Exactly solvable pieces for the spin-1/2 Heisenberg model on the line graph of the PtS net, J = (3/4, 1/4, −1/4, −1, 1)

Spins 1/2 sit on the infinite line graph of the PtS net (a site on each of its bonds, with two sites joined if those bonds meet). Its 3D cell has eight sites (A1 to A8), and A4(0,1,0) is A4 shifted by (0,1,0) cells. Each cell's 24 bonds form five symmetry classes:
class 1, J₁ = 3/4: A1–A2, A3–A4, A5–A8, A6–A7 (making dimers)
class 2, J₂ = 1/4: A1–A4(0,1,0), A2–A3(0,1,0), A5–A6, A7–A8 (making dimers)
class 3, J₃ = −1/4: A1–A3(0,1,0), A2–A4(0,1,0), A5–A7, A6–A8 (making dimers)
class 4, J₄ = −1: A1–A6(1,0,1), A1–A8(0,0,1), A2–A5, A2–A7(1,0,0), A3–A6(1,0,1), A3–A8(0,0,1), A4–A5, A4–A7(1,0,0) (making squares)
class 5, J₅ = 1: A1–A3, A2–A4, A5–A7(1,0,0), A6–A8(−1,0,0) (making dimers)
H = Σ J Sᵢ·Sⱼ counts each bond once, with ħ = 1. Bound the ground-state energy per site, e.

Decimal bounds are rounded outwards (lower ones down, upper ones up). Gaps and percentages come from the printed numbers.

Let cₖ be the mean of ⟨S·S⟩ over class k. The classes have 1/2, 1/2, 1/2, 1 and 1/2 bonds per site, so e = (3/8)c₁ + (1/8)c₂ − (1/8)c₃ − c₄ + (1/2)c₅. An operator inequality on a small piece, averaged over its symmetry copies, constrains c₁, c₂, c₃, c₄ and c₅ in any state. Minimizing e under such constraints gives a lower bound. A piece's sites are numbered as listed, and a sum of spins shares its letter with its quantum number.

Single bonds allow −3/4 ≤ c₁, c₂, c₃, c₄, c₅ ≤ 1/4, so e ≥ −33/32, with the optimum c = (−3/4, −3/4, 1/4, 1/4, −3/4).

Stars.
(a) On the two-arm star {A1, A2, A3}, K = S₂+S₃ and T = S₁+K give S₁·K = (1/2)T(T+1) − (1/2)K(K+1) − 3/8, with minimum −1 at (K, T) = (1, 1/2) (next 0 at (0, 1/2), then 1/2 at (1, 3/2)). Its bonds 1–2 (class 1) and 1–3 (class 5) give c₁ + c₅ ≥ −1, which the last optimum's −3/2 violates.
(b) The two-arm star {A1, A3, A4(0,1,0)} has the levels of (a). Its bonds 1–3 (class 2) and 1–2 (class 5) give c₂ + c₅ ≥ −1, which the last optimum's −3/2 violates.
By c₃ ≤ 1/4, c₄ ≤ 1/4, (a) and (b), e = (1/8)(−c₃) + (−c₄) + (3/8)(c₁ + c₅) + (1/8)(c₂ + c₅) ≥ −1/32 − 1/4 − 3/8 − 1/8 = −25/32, now at c = (−1/4, −1/4, 1/4, 1/4, −3/4).

Simplices.
(c) On the triangle {A1, A2, A3(0,1,0)}, T = S₁+S₂+S₃ gives S₁·S₂ + S₁·S₃ + S₂·S₃ = (1/2)T(T+1) − 9/8, with minimum −3/4 at T = 1/2 (next 3/4 at 3/2). Its bonds 1–2 (class 1), 2–3 (class 2) and 1–3 (class 3) give c₁ + c₂ + c₃ ≥ −3/4, which the last optimum's −1/4 satisfies.
They gain nothing, as c = (−1/4, −1/4, 1/4, 1/4, −3/4) still satisfies both inequalities kept for these pieces. The other is 2c₄ + c₅ ≥ −3/4, from equal weights on the triangle {A1, A3, A8(0,0,1)}.

Complete multipartite pieces gain nothing, as c = (−1/4, −1/4, 1/4, 1/4, −3/4) still satisfies all 6 inequalities kept for these pieces, which aren't listed here.

Pieces with weighted inner bonds.
(d) On the triangle {A1, A8(0,0,1), A6(1,0,1)}, K = S₂+S₃ and T = S₁+K give −2S₁·K + S₂·S₃ = −T(T+1) + (3/2)K(K+1), with minimum −3/4 at (K, T) = (0, 1/2) and (1, 3/2) (next 9/4 at (1, 1/2)). Its bonds 1–2, 1–3 (class 4) and 2–3 (class 5), counted with their weights, give −4c₄ + c₅ ≥ −3/4, which the last optimum's −7/4 violates.
The new optimum also rests on a piece of an earlier kind.
(e) The two-arm star {A1, A2, A4(0,1,0)} has the levels of (a). Its bonds 1–2 (class 1) and 1–3 (class 2) give c₁ + c₂ ≥ −1, which the last optimum's −1/2 satisfies.
By c₃ ≤ 1/4, (a), (e) and (d), e = (1/8)(−c₃) + (1/4)(c₁ + c₅) + (1/8)(c₁ + c₂) + (1/4)(−4c₄ + c₅) ≥ −1/32 − 1/4 − 1/8 − 3/16 = −19/32, now at c = (−3/4, −1/4, 1/4, 1/8, −1/4).

Trial states give upper bounds.
Put A2, A4, A5 and A7 down and A1, A3, A6 and A8 up in every cell. Then 4 of 4, 4 of 4, 0 of 4, 0 of 8 and 0 of 4 bonds are antiparallel, so c = (−1/4, −1/4, 1/4, 1/4, 1/4) and e ≤ −9/32 = −0.28125.
Or isolate the bonds {A1, A3}, {A2, A4}, {A5, A7(1,0,0)} and {A6, A8(−1,0,0)}, repeated in every cell. Rotation-averaged ground states make all other bonds vanish. So e ≤ (−4 × 3/4)/8 = −3/8 = −0.375.

Each row keeps the pieces above it, except in the last column. Gaps run from the exact fractions above to the −3/8 of the product of pieces, relative to its magnitude.
pieces added | inequalities kept for these pieces (the strongest for each left side) | e ≥ | gap | e ≥ from these and single bonds
single bonds | 10 | −1.0313 | 175% | −1.0313
stars | 41 | −0.7813 | 108% | −0.7813
simplices | 2 | −0.7813 | 108% | −0.9688
complete multipartite pieces | 6 | −0.7813 | 108% | −0.8438
pieces with weighted inner bonds | 185 | −0.5938 | 58% | −0.5938
The last column also rests on:
  2c₁ + 2c₅ ≥ −2, from equal weights on the square {A1, A4, A2, A3} (opposite corners first)
  c₁ − 2c₂ − 2c₃ ≥ −3/4, from weights 1 (2–3) and −2 (1–2, 1–3) on the triangle {A1, A3(0,1,0), A4(0,1,0)}
  2c₁ + 2c₂ + c₃ + 2c₅ ≥ −9/4, from weights 2 (1–2, 1–3, 1–4) and 1 (3–4) on the tailed triangle {A1, A3, A2, A4(0,1,0)}
  for simplices, e = (1/4)c₁ + (1/4)(−c₃) + (−c₄) + (1/2)c₅ + (1/8)(c₁ + c₂ + c₃) ≥ −3/16 − 1/16 − 1/4 − 3/8 − 3/32 = −31/32
  for complete multipartite pieces, e = (1/8)c₂ + (1/8)(−c₃) + (−c₄) + (1/8)c₅ + (3/16)(2c₁ + 2c₅) ≥ −3/32 − 1/32 − 1/4 − 3/32 − 3/8 = −27/32
  for pieces with weighted inner bonds, e = (1/16)c₁ + (1/8)(−c₃) + (1/4)(−4c₄ + c₅) + (1/16)(c₁ − 2c₂ − 2c₃) + (1/8)(2c₁ + 2c₂ + c₃ + 2c₅) ≥ −3/64 − 1/32 − 3/16 − 3/64 − 9/32 = −19/32
Of the inequalities kept in all rows together, 225 aren't printed above, as no bound in the table needs them.

So −0.5938 ≤ e ≤ −0.3750. The product of pieces, with c = (0, 0, 0, 0, −3/4), leaves slack 1/4 in c₃ ≤ 1/4, 1/4 in (a), 1 in (e) and 0 in (d). Multiplied by 1/8, 1/4, 1/8 and 1/4, that is 14%, 29%, 57% and 0% of the gap of 7/32. With e ≤ −3/8, single bonds and the lettered inequalities force c₁ ≤ 0.167; c₃ ≥ −0.625; c₄ ≥ −0.157.

Varying J₂ alone also uses:
  c₁ + c₂ + c₅ ≥ −5/4, from equal weights on the three-arm star {A1, A2, A3, A4(0,1,0)}
The bound is then a broken line:
J₂ | optimal c | e ≥
0 to 3/4 | (−3/4, −1/4, 1/4, 1/8, −1/4) | −9/16 − (1/8)J₂
3/4 to 2 | (−1/4, −3/4, 1/4, 1/8, −1/4) | −3/8 − (3/8)J₂